Which excitation classes a density-matrix bound needs: 1,3,5-triazine (C₃H₃N₃), (6e, 6o)

The model geometry is planar D3h, with these bond lengths in Å: C1–N1, C1–N3, C2–N1, C2–N2, C3–N2, C3–N3 1.32; C1–H1, C2–H2, C3–H3 1.08. Angle: N3–C1–N1 125°. H is the Coulomb Hamiltonian of 6 electrons in the 6 natural orbitals of a ¹A₁ CASSCF/cc-pVDZ solution, with 18 inner orbitals (11 a₁, 7 b₂) kept full. This finite model is defined by its integrals in double precision, and its lower bounds say nothing about the continuum.

Orbitals (C2v labels; main atomic weights):
1 (b₁): π(C–N); N 2p 51%, C 2p 49%
2 (a₂): π(C2–N1, C3–N3); N1/N3 2p 58%, C2/C3 2p 41%
3 (b₁): π(C–N); N2 2p 39%, C1 2p 27%, N1/N3 2p 19%
4 (a₂): π*(C2–N1, C3–N3); C2/C3 2p 58%, N1/N3 2p 41%
5 (b₁): π*(C–N); C1 2p 39%, N2 2p 27%, C2/C3 2p 19%
6 (b₁): π*(C–N); C 2p 50%, N 2p 49%

The determinant Φ with occupations |222000⟩ lies at −278.7149 hartree. E is H's lowest singlet eigenvalue, in millihartree (mEh) from there, and −E will be called the correlation energy. If operators are sorted by whether each index is filled or empty in Φ, which classes tighten the lower bound?

Energy bounds are rounded outwards (lower ones down, upper ones up). The gaps and percentages that follow come from the printed numbers.

⟨H⟩ is linear in the one- and two-electron density matrices (the moments), so its minimum under conditions that every state obeys is a lower bound, here certified in interval arithmetic. The minimizing moments are called the optimum. With annihilators a, occupations n = a†a and their total N, ⟨B†B⟩ ≥ 0 for any linear combination B of monomials aa (D), a†a† (Q) or a†a (G). For aaa (T1) or a†aa (T2), the three-electron terms cancel in ⟨B†B + BB†⟩ ≥ 0. The moments are spin-invariant, and obey the sum rules ⟨X(N − 6)⟩ = ⟨XS_z⟩ = 0 for X = 1 or a†a.

Full CI (95 ¹A₁ functions) gives a state Ψ with the leading weights |222000⟩ 0.892, |211110⟩ 0.028, |202200⟩ 0.020, |220020⟩ 0.020, |112101⟩ 0.013, |121011⟩ 0.013 and occupations 1.961, 1.907, 1.907, 0.092, 0.092, 0.040. Ψ proves E ≤ −81.601 and is numerically exact, so a lower bound's gap to that is its own slack. DQG gives E ≥ −96.27 in 0.1 s, a gap of 14.669 mEh, or 18% of the correlation energy.

Write o for an annihilator on the filled orbitals 1, 2 and 3, and v for one on the empty 4, 5 and 6. The column Φ has ⟨B†B⟩, or ⟨B†B + BB†⟩, in Φ for a monomial B on distinct spin orbitals. Moments are uncertified. Barring one class of monomials from the B of DQG gives:
class | monomials | Φ | E ≥ without it | factor on the gap
oo (D) | C(6,2) = 15 | 1 | −100.44 | ×1.28
ov (D) | 6×6 = 36 | 0 | −98.53 | ×1.15
vv (D) | C(6,2) = 15 | 0 | −100.61 | ×1.30
o†o† (Q) | C(6,2) = 15 | 0 | −100.01 | ×1.25
o†v† (Q) | 6×6 = 36 | 0 | −98.30 | ×1.14
v†v† (Q) | C(6,2) = 15 | 1 | −99.99 | ×1.25
o†o (G) | 6×6 = 36 | 0 | −132.4 | ×3.46
o†v (G) | 6×6 = 36 | 0 | −198.4 | ×7.96
v†o (G) | 6×6 = 36 | 1 | −187.4 | ×7.21
v†v (G) | 6×6 = 36 | 0 | −140.1 | ×3.99

Without vv, the optimum violates D, for example on orbitals 2 [π(C2–N1, C3–N3)], 3 [π(C–N)] and 6 [π*(C–N)]. Take B₁ = a₃↓a₃↑, B₂ = a₂↓a₂↑ and B₃ = a₆↓a₆↑.
rounded mean of | Ψ | optimum
B₁†B₁ = n₃↑n₃↓ | 0.932 | 0.932
B₂†B₂ = n₂↑n₂↓ | 0.932 | 0.932
B₃†B₃ = n₆↑n₆↓ | 0.005 | 0.011
B₁†B₂ = a†₃↑a†₃↓a₂↓a₂↑ | 0.010 | 0.024
B₁†B₃ = a†₃↑a†₃↓a₆↓a₆↑ | −0.038 | −0.085
B₂†B₃ = a†₂↑a†₂↓a₆↓a₆↑ | −0.038 | −0.085
For B = B₁ + B₂ + 9B₃, the last column gives ⟨B†B⟩ = 0.932 + 0.932 + 81×0.011 + 2×0.024 − 18×0.085 − 18×0.085 = −0.257, against 0.921 in Ψ.

Without o†o†, the optimum violates Q, for example on orbitals 1 [π(C–N)], 2 [π(C2–N1, C3–N3)] and 4 [π*(C2–N1, C3–N3)]. Take B₁ = a†₄↑a†₄↓, B₂ = a†₂↑a†₂↓ and B₃ = a†₁↑a†₁↓.
rounded mean of | Ψ | optimum
B₁†B₁ = (1−n₄↑)(1−n₄↓) = 1 − n₄↑ − n₄↓ + n₄↑n₄↓ | 0.9323 | 0.9343
B₂†B₂ = (1−n₂↑)(1−n₂↓) = 1 − n₂↑ − n₂↓ + n₂↑n₂↓ | 0.0247 | 0.0273
B₃†B₃ = (1−n₁↑)(1−n₁↓) = 1 − n₁↑ − n₁↓ + n₁↑n₁↓ | 0.0058 | 0.0123
B₁†B₂ = a₄↓a₄↑a†₂↑a†₂↓ = a†₂↑a†₂↓a₄↓a₄↑ | −0.1404 | −0.1441
B₁†B₃ = a₄↓a₄↑a†₁↑a†₁↓ = a†₁↑a†₁↓a₄↓a₄↑ | −0.0408 | −0.0864
B₂†B₃ = a₂↓a₂↑a†₁↑a†₁↓ = a†₁↑a†₁↓a₂↓a₂↑ | 0.0088 | 0.0037
For B = B₁ + 4B₂ + 4B₃, the last column gives ⟨B†B⟩ = 0.9343 + 16×0.0273 + 16×0.0123 − 8×0.1441 − 8×0.0864 + 32×0.0037 = −0.1577, against 0.2523 in Ψ.

Without o†v, the optimum violates G, for example on orbitals 2 [π(C2–N1, C3–N3)], 3 [π(C–N)], 4 [π*(C2–N1, C3–N3)] and 5 [π*(C–N)]. Take B₁ = a†₄↑a₃↑, B₂ = a†₂↑a₅↑ and B₃ = a†₂↓a₅↓.
rounded mean of | Ψ | optimum
B₁†B₁ = n₃↑(1−n₄↑) = n₃↑ − n₃↑n₄↑ | 0.925 | 0.869
B₂†B₂ = (1−n₂↑)n₅↑ = n₅↑ − n₂↑n₅↑ | 0.017 | 0.106
B₃†B₃ = (1−n₂↓)n₅↓ = n₅↓ − n₂↓n₅↓ | 0.017 | 0.106
B₁†B₂ = a†₃↑a₄↑a†₂↑a₅↑ = −a†₂↑a†₃↑a₅↑a₄↑ | 0.072 | 0.311
B₁†B₃ = a†₃↑a₄↑a†₂↓a₅↓ = −a†₂↓a†₃↑a₅↓a₄↑ | 0.091 | 0.204
B₂†B₃ = a†₅↑a₂↑a†₂↓a₅↓ = −a†₂↓a†₅↑a₅↓a₂↑ | 0.013 | −0.005
For B = B₁ − 2B₂ − B₃, the last column gives ⟨B†B⟩ = 0.869 + 4×0.106 + 0.106 − 4×0.311 − 2×0.204 − 4×0.005 = −0.273, against 0.592 in Ψ.

Now add one three-index class to DQG. An eigenvalue is the least value of a condition's mean square over B with coefficients of norm 1, here at the DQG optimum (– if above −10⁻⁵).
class | monomials | Φ | eigenvalue | E ≥ | gap closed
ooo (T1) | C(6,3) = 20 | 1 | – | −96.27 | 0%
oov (T1) | C(6,2)×6 = 90 | 0 | −0.0083 | −91.33 | 34%
ovv (T1) | 6×C(6,2) = 90 | 0 | −0.0088 | −91.70 | 31%
vvv (T1) | C(6,3) = 20 | 1 | – | −96.27 | 0%
o†oo (T2) | 6×C(6,2) = 90 | 0 | −0.0033 | −96.14 | 0.9%
o†ov (T2) | 6×6×6 = 216 | 0 | −0.016 | −92.02 | 29%
o†vv (T2) | 6×C(6,2) = 90 | 1 | – | −96.27 | 0%
v†oo (T2) | 6×C(6,2) = 90 | 1 | – | −96.27 | 0%
v†ov (T2) | 6×6×6 = 216 | 0 | −0.016 | −91.51 | 32%
v†vv (T2) | 6×C(6,2) = 90 | 0 | −0.0023 | −96.20 | 0.5%

Within oov, the DQG optimum violates T1, for example on orbitals 1 [π(C–N)], 2 [π(C2–N1, C3–N3)], 3 [π(C–N)] and 5, 6 [π*(C–N)]. Take B₁ = a₅↑a₂↑a₁↑ and B₂ = a₆↑a₃↑a₂↑ (braces are anticommutators).
rounded mean of | Ψ | DQG
{B₁†, B₁} = n₁↑n₂↑n₅↑ + (1−n₁↑)(1−n₂↑)(1−n₅↑) = 1 − n₁↑ − n₂↑ − n₅↑ + n₁↑n₂↑ + n₁↑n₅↑ + n₂↑n₅↑ | 0.0230 | 0.0218
{B₂†, B₂} = n₂↑n₃↑n₆↑ + (1−n₂↑)(1−n₃↑)(1−n₆↑) | 0.0124 | 0.0010
{B₁†, B₂} = −[n₂↑ + (1−n₂↑)]a†₁↑a†₅↑a₆↑a₃↑ = −a†₁↑a†₅↑a₆↑a₃↑ | −0.0109 | −0.0099
In the last column the cross term's size exceeds the Cauchy–Schwarz limit √(0.0218×0.0010) = 0.0047. For B = B₁ + 2B₂, ⟨B†B + BB†⟩ = 0.0218 + 4×0.0010 − 4×0.0099 = −0.0138, against 0.0290 in Ψ. Alone, this 2×2 block gives E ≥ −96.17, closing 0.7% of the gap.

Two classes in the same B also bring their cross terms. The best six of the 21 pairs within T1 or T2:
pair | their separate shares | E ≥ | gap closed
oov with vvv | 34% and 0% | −88.19 | 55%
ooo with ovv | 0% and 31% | −88.40 | 54%
oov with ovv | 34% and 31% | −88.91 | 50%
o†vv with v†ov | 0% and 32% | −89.15 | 49%
o†ov with v†ov | 29% and 32% | −89.33 | 47%
o†ov with v†oo | 29% and 0% | −89.52 | 46%

Across oov and vvv, the DQG optimum violates T1, for example on orbitals 2 [π(C2–N1, C3–N3)], 3 [π(C–N)], 4 [π*(C2–N1, C3–N3)] and 5, 6 [π*(C–N)]. Take B₁ = a₆↑a₅↑a₄↑ and B₂ = a₆↑a₃↑a₂↑.
rounded mean of | Ψ | DQG
{B₁†, B₁} = n₄↑n₅↑n₆↑ + (1−n₄↑)(1−n₅↑)(1−n₆↑) = 1 − n₄↑ − n₅↑ − n₆↑ + n₄↑n₅↑ + n₄↑n₆↑ + n₅↑n₆↑ | 0.898 | 0.910
{B₂†, B₂} = n₂↑n₃↑n₆↑ + (1−n₂↑)(1−n₃↑)(1−n₆↑) | 0.012 | 0.001
{B₁†, B₂} = [n₆↑ + (1−n₆↑)]a†₄↑a†₅↑a₃↑a₂↑ = a†₄↑a†₅↑a₃↑a₂↑ | −0.072 | −0.087
In the last column the cross term's size exceeds the Cauchy–Schwarz limit √(0.910×0.001) = 0.030. For B = B₁ + 7B₂, ⟨B†B + BB†⟩ = 0.910 + 49×0.001 − 14×0.087 = −0.259, against 0.478 in Ψ. Alone, this 2×2 block gives E ≥ −95.86, closing 2.8% of the gap.

Across oov and ovv, the DQG optimum violates T1, for example on orbitals 1 [π(C–N)], 2 [π(C2–N1, C3–N3)], 4 [π*(C2–N1, C3–N3)] and 5, 6 [π*(C–N)]. Take B₁ = a₄↑a₂↑a₁↑, B₂ = a₅↑a₄↑a₂↑ and B₃ = a₆↑a₅↑a₁↑.
rounded mean of | Ψ | DQG
{B₁†, B₁} = n₁↑n₂↑n₄↑ + (1−n₁↑)(1−n₂↑)(1−n₄↑) = 1 − n₁↑ − n₂↑ − n₄↑ + n₁↑n₂↑ + n₁↑n₄↑ + n₂↑n₄↑ | 0.0097 | 0.0083
{B₂†, B₂} = n₂↑n₄↑n₅↑ + (1−n₂↑)(1−n₄↑)(1−n₅↑) | 0.0062 | 0.0079
{B₃†, B₃} = n₁↑n₅↑n₆↑ + (1−n₁↑)(1−n₅↑)(1−n₆↑) | 0.0061 | 0.0067
{B₁†, B₂} = [n₂↑n₄↑ − (1−n₂↑)(1−n₄↑)]a†₁↑a₅↑ = −(1 − n₂↑ − n₄↑)a†₁↑a₅↑ | −0.0010 | −0.0023
{B₁†, B₃} = [n₁↑ + (1−n₁↑)]a†₂↑a†₄↑a₆↑a₅↑ = a†₂↑a†₄↑a₆↑a₅↑ | 0.0011 | 0.0027
{B₂†, B₃} = −[n₅↑ + (1−n₅↑)]a†₂↑a†₄↑a₆↑a₁↑ = −a†₂↑a†₄↑a₆↑a₁↑ | 0.0051 | 0.0072
For B = B₁ + 2B₂ − 2B₃, the last column gives ⟨B†B + BB†⟩ = 0.0083 + 4×0.0079 + 4×0.0067 − 4×0.0023 − 4×0.0027 − 8×0.0072 = −0.0109, against 0.0097 in Ψ. Alone, this 3×3 block gives E ≥ −96.24, closing 0.2% of the gap.

From the best pair, classes are added according to the eigenvalue that they expose at the last optimum.
added | eigenvalue | spin-adapted operators | E ≥ | gap over −E | DQG gap closed | seconds
oov, vvv | −0.013 | 45 | −88.19 | 8.1% | 55% | 0.2
ovv | −0.0057 | 81 | −85.09 | 4.3% | 76% | 0.2
ooo | −0.00087 | 90 | −84.61 | 3.7% | 79% | 0.2
o†ov, v†oo | −0.00036 | 207 | −84.55 | 3.6% | 80% | 0.2
v†vv | −0.00088 | 243 | −84.25 | 3.2% | 82% | 0.3
v†ov | −0.00087 | 324 | −83.374 | 2.2% | 88% | 0.5
o†oo | −0.00040 | 360 | −82.635 | 1.3% | 93% | 0.7
o†vv | −0.00033 | 396 | −82.112 | 0.63% | 97% | 0.7

With 11% of the operators, oov and vvv bring 57% of what all of T1 and T2 bring.